Building the Kantorovich potential of five electrons on 13 sites of a simple cubic lattice

A finite lattice model has five electrons, at most one per site. The sites are A (0,0,0), B (1,0,0), C (0,1,0), D (1,1,0), E (0,2,0), F (1,2,0), G (1,3,0), H (0,1,1), J (1,1,1), K (0,2,1), L (1,2,1), M (1,0,2), P (1,1,2). The softened Coulomb pair energy 180/(r + 1) is rounded to w = 90, 75, 66, 60, 56, 52, 47, 45, 43, 39 at squared distances r² = 1, 2, 3, 4, 5, 6, 8, 9, 10, 13. The mean occupations are ρ = A 0.2, B 0.6, C 0.6, D 0.5, E 0.3, F 0.4, G 0.4, H 0.6, J 0.4, K 0.2, L 0.3, M 0.3, P 0.2. A plan is a mixture of configurations (lists of occupied sites) with these means, and V is the least mean repulsion of any plan. No quantum state with these occupations has less.

The pair energies are
   B  C  D  E  F  G  H  J  K  L  M  P
A 90 90 75 60 56 43 75 66 56 52 56 52
B    75 90 56 60 45 66 75 52 56 60 56
C       90 90 75 56 90 75 75 66 52 56
D          75 90 60 75 90 66 75 56 60
E             90 75 75 66 90 75 45 52
F                90 66 75 75 90 47 56
G                   52 56 66 75 39 47
H                      90 90 75 66 75
J                         75 90 75 90
K                            90 52 66
L                               56 75
M                                  90

Given any potential u on the sites, call a configuration's repulsion minus its sum of u its net energy. If c is the lowest of the 1287 net energies, averaging gives V ≥ c + Σ u_i ρ_i. Start from the potential of ρ less the one unit of charge nearest the site (its own first), rounded: u = A 257, B 257, C 297, D 306, E 276, F 283, G 217, H 291, J 303, K 272, L 277, M 215, P 238. The lowest is ADELM, with c = 625 − 257 − 306 − 276 − 277 − 215 = −706, so V ≥ −706 + 1365 = 659.

If every lowest configuration has at most k electrons in a set S, but ρ(S) > k, raising u on S by δ gains δ(ρ(S) − k), until a fuller configuration ties. Each step scans many sets for an S with a large gain. It lists the configurations that are lowest, then one that ties with them soonest and its present net energy.
1. S = BCDEGH has ρ = 3 but gets 2 from ADELM. CDGHM has 4 there, at 636 − 297 − 306 − 217 − 291 − 215 = −690, so δ = 16/2 = 8. Now u = (257, 265, 305, 314, 284, 283, 225, 299, 303, 272, 277, 215, 238), c = −722, V ≥ 667.
2. S = F has ρ = 0.4 but gets none from ADELM, CDGHM. BCFKM has 1 there, at 623 − 265 − 305 − 283 − 272 − 215 = −717, so δ = 5. Now u = (257, 265, 305, 314, 284, 288, 225, 299, 303, 272, 277, 215, 238), c = −722, V ≥ 669.
3. S = FGL has ρ = 1.1 but gets 1 from ADELM, BCFKM, BCFKP, BEFHP, CDGHM. ADGHL has 2 there, at 657 − 257 − 314 − 225 − 299 − 277 = −715, so δ = 7. Now u = (257, 265, 305, 314, 284, 295, 232, 299, 303, 272, 284, 215, 238), c = −729, V ≥ 669.7.
4. S = BDJ has ρ = 1.5 but gets 1 from ADELM, ADGHL, BCFHL, BCFKM, BCFKP, BCGHL, BEFHP, CDGHM. BCFJK has 2 there, at 712 − 265 − 305 − 295 − 303 − 272 = −728, so δ = 1. Now u = (257, 266, 305, 315, 284, 295, 232, 299, 304, 272, 284, 215, 238), c = −730, V ≥ 670.2.
5. S = DJP has ρ = 1.1 but gets at most 1 from ADELM, ADGHL, BCFHL, BCFJK, BCFKM, BCFKP, BCGHL, BDEHL, BEFHP, CDGHM. CDGHP has 2 there, at 661 − 305 − 315 − 232 − 299 − 238 = −728, so δ = 2. Now u = (257, 266, 305, 317, 284, 295, 232, 299, 306, 272, 284, 215, 240), c = −732, V ≥ 670.4.
6. S = ABCHJLMP has ρ = 3.2 but gets 3 from ADELM, ADGHL, BCFJK, BCFKP, BDEHL, BEFHP, CDGHM, CDGHP. BCFHL has 4 there, at 719 − 266 − 305 − 295 − 299 − 284 = −730, so δ = 2. Now u = (259, 268, 307, 317, 284, 295, 232, 301, 308, 272, 286, 217, 242), c = −738, V ≥ 670.8.
7. S = BDFGJLMP has ρ = 3.1 but gets 3 from ADELM, ADGHL, BCFHL, BCFHP, BCFJK, BCFKP, BCGHL, BDEHL, BEFHP, CDGHM, CDGHP. BCFLM has 4 there, at 637 − 268 − 307 − 295 − 286 − 217 = −736, so δ = 2. Now u = (259, 270, 307, 319, 284, 297, 234, 301, 310, 272, 288, 219, 244), c = −744, V ≥ 671.
8. S = ABHJM has ρ = 2.1 but gets at most 2 from ADELM, ADGHL, BCFHL, BCFHP, BCFJK, BCFKP, BCFLM, BCGHL, BDEHL, BEFHP, CDGHM, CDGHP. BEFHJ has 3 there, at 719 − 270 − 284 − 297 − 301 − 310 = −743, so δ = 1. Now u = (260, 271, 307, 319, 284, 297, 234, 302, 311, 272, 288, 220, 244), c = −746, V ≥ 671.1.
9. S = DJP has ρ = 1.1 but gets at most 1 from ADELM, ADGHL, BCFHL, BCFHP, BCFJK, BCFLM, BCGHL, BDEHL, BEFHJ, BEFHP, BEGHJ, CDGHM. ADGHP has 2 there, at 614 − 260 − 319 − 234 − 302 − 244 = −745, so δ = 1. Now u = (260, 271, 307, 320, 284, 297, 234, 302, 312, 272, 288, 220, 245), c = −747, V ≥ 671.2.
10. S = BDFGJLMP has ρ = 3.1 but gets 3 from ADELM, ADGHL, ADGHP, BCFHP, BCFJK, BDEHL, BEFHJ, BEFHP, BEGHJ, CDGHM, CDGHP. BCFLM has 4 there, at 637 − 271 − 307 − 297 − 288 − 220 = −746, so δ = 1. Now u = (260, 272, 307, 321, 284, 298, 235, 302, 313, 272, 289, 221, 246), c = −750, V ≥ 671.3.

No set is short now, yet the lowest configurations still can't be mixed into ρ. Maximizing over all potentials at once, a linear program, gives u = (261, 273, 308, 322, 284, 298, 235, 300, 312, 269, 287, 219, 244), c = −748 and V ≥ 671.4. Its lowest configurations do yield a plan, which attains that bound:
probability | configuration | repulsion | sum of u
0.2 | BCFJK | 75 + 60 + 75 + 52 + 75 + 75 + 75 + 75 + 75 + 75 = 712 | 1460
0.1 | ADELM | 75 + 60 + 52 + 56 + 75 + 75 + 56 + 75 + 45 + 56 = 625 | 1373
0.1 | ADGHP | 75 + 43 + 75 + 52 + 60 + 75 + 60 + 52 + 47 + 75 = 614 | 1362
0.1 | BCFLM | 75 + 60 + 56 + 60 + 75 + 66 + 52 + 90 + 47 + 56 = 637 | 1385
0.1 | BCGHJ | 75 + 45 + 66 + 75 + 56 + 90 + 75 + 52 + 56 + 90 = 680 | 1428
0.1 | BDEHL | 90 + 56 + 66 + 56 + 75 + 75 + 75 + 75 + 75 + 75 = 718 | 1466
0.1 | BEFHJ | 56 + 60 + 66 + 75 + 90 + 75 + 66 + 66 + 75 + 90 = 719 | 1467
0.1 | CDGHM | 90 + 56 + 90 + 52 + 60 + 75 + 56 + 52 + 39 + 66 = 636 | 1384
0.1 | CDGHP | 90 + 56 + 90 + 56 + 60 + 75 + 60 + 52 + 47 + 75 = 661 | 1409
Hence V = 0.2·712 + 0.1·625 + 0.1·614 + 0.1·637 + 0.1·680 + 0.1·718 + 0.1·719 + 0.1·636 + 0.1·661 = 671.4, which is 134.92 below the mean field, Σ_{i<j} w_ij ρ_i ρ_j = 806.32. Relative to that 134.92, the gap was 9.2% initially, 1.8% after step 2, 0.74% after step 5, 0.22% after step 8 and 0.074% after step 10.

An error in the potential leaves the bound valid, at this price:
change | a lowest configuration | change in c | change in Σ u_i ρ_i | loss
u_B + 5 | BCFHP | −5 | 3 | 2
u_B − 5 | ADEGJ | 0 | −3 | 3
u_D + 5 | ADEGJ | −5 | 2.5 | 2.5
u_D − 5 | BCFHP | 0 | −2.5 | 2.5
u_J + 5 | ADEGJ | −5 | 2 | 3
u_J − 5 | ADELM | 0 | −2 | 2
u_M + 5 | ADELM | −5 | 1.5 | 3.5
u_M − 5 | ADEGJ | 0 | −1.5 | 1.5